A particle in a polyiamond of eleven triangles

▲A ▼B ▲C ▼D ··
▼E ▲F ▼G ▲H ▼I
·· ▼J ▲K ·· ··

These equilateral triangles of side 1 are joined along their common edges. Bound the lowest eigenvalue λ₁ of the continuum −∇² with hard walls. Where is the particle?

Bounds are rounded outwards (lower ones down, upper ones up), and the tabulated levels μ are rounded down. Gaps come from the printed bounds.

The area is 11√3/4, so Faber–Krahn gives λ₁ ≥ 3.814. Along the three lattice directions, chord lengths ℓ are at most (3, 3, 3) in F; (3, 3, 2) in E and G; (3, 2, 2) in A and C. Each chord costs at least π²/ℓ², |∇ψ|² is 2/3 of the three squared derivatives' sum, and no triangle, listed or not, has a smaller Σ1/ℓ² than the first, so λ₁ ≥ (2π²/3)(1/9 + 1/9 + 1/9) ≥ 2.193.

Crouzeix–Raviart functions are linear on each triangle and match only at edge midpoints. Their lowest level μ obeys μu = 16u − 4s, where s sums u over the other edges of an edge's two triangles. By Collatz–Wielandt, the largest s/u for any positive u on the 11 inner edges bounds μ from below:

edge | u | s | s/u ≤
AB | 11 | 11 + 20 = 31 | 2.819
AE | 11 | 11 + 21 = 32 | 2.910
BC | 20 | 11 + 17 + 31 = 59 | 2.950
CD | 17 | 20 + 31 = 51 | 3.000
CG | 31 | 20 + 17 + 32 + 24 = 93 | 3.000
EF | 21 | 11 + 32 + 20 = 63 | 3.000
FG | 32 | 31 + 21 + 20 + 24 = 96 | 3.000
FJ | 20 | 21 + 32 + 7 = 60 | 3.000
GH | 24 | 31 + 32 + 8 = 71 | 2.959
HI | 8 | 24 | 3.000
JK | 7 | 20 | 2.858

So μ ≥ 16 − 4×3 = 4, from CD, CG, EF, FG, FJ and HI. Liu's bound 1/λ₁ ≤ 1/μ + (0.1893h)² allows for what such functions miss on triangles of side h. With h = 1 it gives λ₁ ≥ 3.498. From above, take a continuous piecewise linear ψ with these values on the lattice with h = 1/2, where dots lie on the wall:

     ·   ·   ·   ·   ·
   ·  11  13   7   ·
 ·  11  20  16   ·   ·   ·
   ·  14  16   8   2   ·
     ·   8   ·   ·   ·
       ·   2   ·
         ·   ·   ·

With Σψ² = 1704 and Σψψ′ = 3457 over neighbouring pairs, λ₁ ≤ 32(5112 − 3457)/(5112 + 3457) ≤ 6.181. On finer meshes, the same two methods give:

h | edges | μ | lower | upper | gap/upper | time
1/2 | 55 | 4.820 | 4.620 | 6.175 | 25% | 8 ms
1/4 | 242 | 5.1188 | 5.060 | 5.594 | 9.5% | 20 ms
1/8 | 1012 | 5.2359 | 5.220 | 5.416 | 3.6% | 30 ms
1/16 | 4136 | 5.282 | 5.278 | 5.354 | 1.4% | 0.2 s (also bounding λ₂ to λ₅)

Given λ₂ ≥ 12.4 from the last mesh, Lehmann–Goerisch with 1141 quartic functions narrows this to 5.31590 ≤ λ₁ ≤ 5.31620.

From the largest down, the probabilities in the best trial state, and in brackets those of the Crouzeix–Raviart eigenvector at h = 1 (both uncertified), are G 25.2% (29.2%), F 20.6% (21.4%), C 19.1% (18.5%), E 10.5% (6.3%), B 10.2% (5.4%), A 8.6% (2.4%), H 2.5% (7.2%), J 1.9% (5.1%), D 1.0% (3.3%), I 0.2% (0.7%) and K 0.2% (0.5%).